Laser alignment of (Z)-1,2-dibromoethylene at 10 GW/cm²

Treat (Z)-1,2-dibromoethylene (SMILES Br/C=C\Br) as a rigid rotor with polarizabilities 13.74, 9.85 and 7.34 Å³ along its principal axes of inertia a, b and c (B3LYP/def2-SVPD), in a linearly polarized, nonresonant laser. With no angular momentum about the polarization, a state is a function of the polarization's direction n = (x, y, z) in that frame. In GHz, with L = −i n×∇ on the unit sphere, rounded rotational constants, a coupling of 0.3163 per Å³·GW/cm² and an isotropic shift dropped,

H = 8.65 L_x² + 0.986 L_y² + 0.885 L_z² − 20.2x² − 7.9y².

Ignoring nuclear spin, bound the ground level E, the distance δ to the lowest level that is odd under n → −n, and the alignment ⟨x²⟩. All claims are about this model, not about experiment.

Bounds, including derived ones, are rounded outwards (lower ones down, upper ones up). Percentages come from the printed numbers.

Write X = x², Y = y² and Z = z², so that X + Y + Z = 1. Since ‖(iL_x − w·yz)ψ‖² ≥ 0, L_x² ≥ w(Z − Y) − w²YZ for any real w, and cyclically for the other axes. The choices w = (−0.28, 3.7, −3.42) give

8.65 L_x² ≥ −2.422(Z − Y) − 0.67816YZ,
0.986 L_y² ≥ 3.6482(X − Z) − 13.49834ZX,
0.885 L_z² ≥ −3.0267(Y − X) − 10.351314XY,

so H ≥ U ≈ −13.5251X − 8.5047Y − 6.0702Z − 0.6782YZ − 13.4983ZX − 10.3513XY. A quadratic on a triangle is lowest at a corner, or at a stationary point of an edge or of the inside. The corners give −13.5251, −8.5047 and −6.0702, and the stationary points −14.2015 at (0.776, 0, 0.224), −14.2115 at (0.743, 0.257, 0) and −14.2142 at (0.751, 0.177, 0.072). Hence E ≥ −14.215, where the potential alone gives −20.2.

The table shows what each square is worth, with the other w's optimized again. If the w's add to zero, U is the local energy of the exponential of a quadratic form, as in Barta's method. Slack is the distance to the best upper bound below, −13.47590322, relative to the zero-point energy 6.72.

choice | bound | slack
all three free | −14.215 | 11%
sum zero: (−0.28, 3.7, −3.42) | −14.215 | 11%
without 8.65 L_x² | −14.278 | 12%
without 0.986 L_y² | −15.92 | 36%
without 0.885 L_z² | −15.67 | 33%

Here the third free parameter gains almost nothing over Barta's form.

From above, |x|³ has ⟨x²⟩ = 7/9 and energy 1.871·9/5 − 20.2·7/9 − 7.9/9, so E ≤ −13.221, too high by 3.8% of the zero-point energy. To converge, keep the spherical harmonics of one parity up to degree J (Ritz's upper bound), and among the rest replace the potential by −20.2. That lowers H and leaves only degree J + 2 coupled, while higher degrees lie above 0.885(J + 4)(J + 5) − 20.2.

J (even, odd) | E | odd level | δ | time
0, 1 | [−17.6, −9.3] | [−15.0, −11.8] | [−6, 6] | 10 ms
2, 3 | [−13.71, −13.12] | [−13.407, −13.314] | [−0.29, 0.40] | 10 ms
4, 5 | [−13.4779, −13.4682] | [−13.38082, −13.37992] | [0.087, 0.098] | 10 ms
6, 7 | [−13.475910, −13.475854] | [−13.3806794, −13.3806761] | [0.095174, 0.095234] | 20 ms
8, 9 | [−13.47590336, −13.47590322] | [−13.380678993, −13.380678987] | [0.0952242, 0.0952244] | 30 ms

This passes the three squares at J = 2. Without the laser δ would be 1.871, so it is now 0.051 of that. E is concave in the coefficient 20.2 of −x², with slope −⟨x²⟩. It is at least −13.32677 at 20 and −13.62543 at 20.4, and at most −13.4759 midway. So (−13.32677 + 13.4759)/0.2 ≤ ⟨x²⟩ ≤ (−13.4759 + 13.62543)/0.2, and the a axis of (Z)-1,2-dibromoethylene has 0.7456 ≤ ⟨x²⟩ ≤ 0.7477. The last Ritz state has means (0.747, 0.131, 0.122) for (X, Y, Z), uncertified.

Gaps and ratios use the printed bounds unless stated. Intermediate decimals and uncertified values are each rounded from full precision.